Proving the ground-state spin of a seven-site cluster with 13 bonds as the repulsion varies

The seven sites have one orbital each, and the 13 bonds are 1–2–…–7, 1–3, 1–4, 1–5, 2–4, 2–5, 3–5 and 4–7. The Hamiltonian is H = −t Σ hᵢⱼ + U Σ nᵢ↑nᵢ↓, where hᵢⱼ = Σσ (c†ᵢσ cⱼσ + h.c.) hops along a bond. Here t = 1, so energies are in units of t.

E(S) is the finite model's lowest energy with nine electrons and total spin S. Which spin is lowest at each point of 0.25 ≤ U ≤ 1.5?

Lower bounds are rounded down, intervals where the spin is proved are rounded inwards, and those that contain a crossing outwards. Percentages come from the printed intervals.

The one-electron levels are −4.133, −1.140, 0, 1 (twice), 1.273 and 2, so nine free electrons leave an open shell, with three in the two orbitals at 1. Values on a grid prove nothing in between, but each E is a minimum of functions linear in U, and so is concave. It therefore lies above the chord through any two lower bounds, between their points, and below the straight line ⟨H(U)⟩ of any one trial state, whose slope is that state's number of doubly occupied sites. The lower bounds below come from verified Cholesky factorizations (the numbers of multiplets are 490 for S = 1/2 and 224 for S = 3/2; 0.3 s in all), and the lines from the lowest state at each point, rounded upwards.

U | E(1/2) ≥ | line above E(1/2) | E(3/2) ≥ | line above E(3/2) | other spins ≥
0.25 | −6.8368 | −7.5303 + 2.7743U | −6.6714 | −7.2697 + 2.3938U | −4.7731
0.8 | −5.3791 | −7.4168 + 2.5472U | −5.3701 | −7.2413 + 2.3391U | −3.6731
0.85 | −5.2521 | −7.4049 + 2.5328U | −5.2533 | −7.2374 + 2.3344U | −3.5731
1.5 | −3.6529 | −7.2556 + 2.4019U | −3.7548 | −7.1713 + 2.2778U | −2.2731

The lines above E(3/2) from U = 0.85 and 1.5 meet at U ≈ 1.16784, at a height of −4.5112. The nearest rival chord, under E(1/2), is at −4.4701 there and clears both ends too, so S = 3/2 on that whole interval. Between U = 0.8 and 0.85, the chord under E(3/2) minus the line −7.4168 + 2.5472U above E(1/2) goes from 0.00894 to −0.00162, which gives S = 1/2 from 0.8 up to 0.842. Between U = 0.85 and 0.8, the chord under E(1/2) minus the line −7.2374 + 2.3344U above E(3/2) goes from 0.00106 to −0.00922, which gives S = 3/2 from 0.85 down to 0.8449. The points were chosen one at a time, each near the middle of a long stretch that was still open. Using every interval's chords and the lines from its two ends, they decide this much:

point added | proved | share of the range left open
0.25 and 1.5 | S = 1/2 on (0.25, 0.62); S = 3/2 on (1.13, 1.5) | 41%
0.8 | S = 1/2 on (0.25, 0.837); S = 3/2 on (0.872, 1.5) | 2.8%
0.85 | S = 1/2 on (0.25, 0.8434); S = 3/2 on (0.8449, 1.5) | 0.12%

The doublet and the quartet cross somewhere in 0.8434 ≤ U ≤ 0.8449. At U = 0.85 their lines' slopes are 2.5328 and 2.3344, so raising U favours the quartet.